Testing eight moments of three qubits

X, Y, Z are Pauli matrices. Does any state have these means?
  (a) ⟨X₁X₂⟩ = −0.4, ⟨Y₁Y₂⟩ = −0.4, ⟨Z₁X₃⟩ = 0.4, ⟨Z₁Z₂⟩ = 0, ⟨Z₂X₃⟩ = 0.4, ⟨Y₁Z₂Y₃⟩ = −0.8, ⟨Z₁X₂Z₃⟩ = 0.2, ⟨Z₁Y₂Y₃⟩ = 0.4
  (b) ⟨X₁X₂⟩ = 0.9, ⟨Y₁Y₂⟩ = −0.9, ⟨Z₁X₃⟩ = 0.3, ⟨Z₁Z₂⟩ = 0.9, ⟨Z₂X₃⟩ = 0.3, ⟨Y₁Z₂Y₃⟩ = −0.4, ⟨Z₁X₂Z₃⟩ = −0.1, ⟨Z₁Y₂Y₃⟩ = −0.3
  (c) ⟨X₁X₂⟩ = 0.3, ⟨Y₁Y₂⟩ = −0.8, ⟨Z₁X₃⟩ = −0.5, ⟨Z₁Z₂⟩ = 0.2, ⟨Z₂X₃⟩ = −0.5, ⟨Y₁Z₂Y₃⟩ = 0.2, ⟨Z₁X₂Z₃⟩ = 0.6, ⟨Z₁Y₂Y₃⟩ = −0.2
  (d) ⟨X₁X₂⟩ = −1, ⟨Y₁Y₂⟩ = 0.3, ⟨Z₁X₃⟩ = 0.1, ⟨Z₁Z₂⟩ = 0.6, ⟨Z₂X₃⟩ = 0, ⟨Y₁Z₂Y₃⟩ = 0, ⟨Z₁X₂Z₃⟩ = 0.5, ⟨Z₁Y₂Y₃⟩ = −0.1

(a) For A = x₁ + x₂·Z₁Z₂ + x₃·Y₁Y₂ + x₄·Z₁X₃ + x₅·iX₂Y₃ with real x, every state has ⟨A†A⟩ = xᵀMx ≥ 0. Here Mᵢⱼ is the real part of ⟨Oᵢ†Oⱼ⟩, for the operators O in A:
  M₁₁ = 1; M₁₂ = ⟨Z₁Z₂⟩; M₁₃ = ⟨Y₁Y₂⟩; M₁₄ = ⟨Z₁X₃⟩; M₁₅ = 0
  M₂₂ = 1; M₂₃ = −⟨X₁X₂⟩; M₂₄ = ⟨Z₂X₃⟩; M₂₅ = −⟨Z₁Y₂Y₃⟩
  M₃₃ = 1; M₃₄ = 0; M₃₅ = ⟨Y₁Z₂Y₃⟩
  M₄₄ = 1; M₄₅ = −⟨Z₁X₂Z₃⟩
  M₅₅ = 1
With the given numbers, M = [[1, 0, −0.4, 0.4, 0], [0, 1, 0.4, 0.4, −0.4], [−0.4, 0.4, 1, 0, −0.8], [0.4, 0.4, 0, 1, −0.2], [0, −0.4, −0.8, −0.2, 1]]. No principal 2 × 2 minor is negative. Completing squares,
  5xᵀMx = (1/5)(5x₁ − 2x₃ + 2x₄)² + (1/5)(5x₂ + 2x₃ + 2x₄ − 2x₅)² + (1/85)(17x₃ − 16x₅)² + (1/85)(17x₄ − x₅)² + (20/17)x₅².

No square has a negative coefficient, which proves nothing by itself. But the means are those of |↑↑↑⟩ + 2|↑↑↓⟩ + |↑↓↑⟩ − 2|↓↑↑⟩ (with Z = 1 on ↑), of squared norm 10.

(b) With the given numbers, M = [[1, 0.9, −0.9, 0.3, 0], [0.9, 1, −0.9, 0.3, 0.3], [−0.9, −0.9, 1, 0, −0.4], [0.3, 0.3, 0, 1, 0.1], [0, 0.3, −0.4, 0.1, 1]]. Completing squares,
  10xᵀMx = (1/10)(10x₁ + 9x₂ − 9x₃ + 3x₄)² + (1/10)(3x₂ − 4x₃ + x₄ + 10x₅)² + (1/100)(10x₂ + 3x₃)² + (1/2100)(21x₃ + 310x₄)² − (772/21)x₄².

The squared forms are independent, so a negative coefficient makes xᵀMx negative for some x, and no state has these means. For example, A = 2 + 2Y₁Y₂ − Z₁X₃ + iX₂Y₃ demands 10 + 8⟨Y₁Y₂⟩ − 4⟨Z₁X₃⟩ + 4⟨Y₁Z₂Y₃⟩ + 2⟨Z₁X₂Z₃⟩ ≥ 0, but 10 + 8·(−0.9) − 4·0.3 + 4·(−0.4) + 2·(−0.1) = −0.2.

(c) With the given numbers, M = [[1, 0.2, −0.8, −0.5, 0], [0.2, 1, −0.3, −0.5, 0.2], [−0.8, −0.3, 1, 0, 0.2], [−0.5, −0.5, 0, 1, −0.6], [0, 0.2, 0.2, −0.6, 1]]. Completing squares,
  10xᵀMx = (2/5)(x₂ + x₃ − 3x₄ + 5x₅)² + (1/10)(10x₁ + 2x₂ − 8x₃ − 5x₄)² + (1/80)(−9x₂ + 16x₃ − 14x₄)² + (1/2320)(−175x₂ + 58x₄)² − (1163/232)x₂².

No state has these means: A = 4 + Z₁Z₂ + 3Y₁Y₂ + 3Z₁X₃ + iX₂Y₃ demands 36 + 8⟨Z₁Z₂⟩ + 24⟨Y₁Y₂⟩ + 24⟨Z₁X₃⟩ − 6⟨X₁X₂⟩ + 6⟨Z₂X₃⟩ − 2⟨Z₁Y₂Y₃⟩ + 6⟨Y₁Z₂Y₃⟩ − 6⟨Z₁X₂Z₃⟩ ≥ 0, but 36 + 8·0.2 + 24·(−0.8) + 24·(−0.5) − 6·0.3 + 6·(−0.5) − 2·(−0.2) + 6·0.2 − 6·0.6 = −0.4.

(d) With the given numbers, M = [[1, 0.6, 0.3, 0.1, 0], [0.6, 1, 1, 0, 0.1], [0.3, 1, 1, 0, 0], [0.1, 0, 0, 1, −0.5], [0, 0.1, 0, −0.5, 1]]. Completing squares,
  10xᵀMx = (1/10)(3x₁ + 10x₂ + 10x₃)² + (1/10)(x₁ + 10x₄ − 5x₅)² + (1/30)(x₁ + 2x₂ + 15x₅)² + (1/8070)(269x₁ + 88x₂)² − (294/269)x₂².

No state has these means: A = 1 − 2Z₁Z₂ + 2Y₁Y₂ demands 9 − 4⟨Z₁Z₂⟩ + 4⟨Y₁Y₂⟩ + 8⟨X₁X₂⟩ ≥ 0, but 9 − 4·0.6 + 4·0.3 + 8·(−1) = −0.2.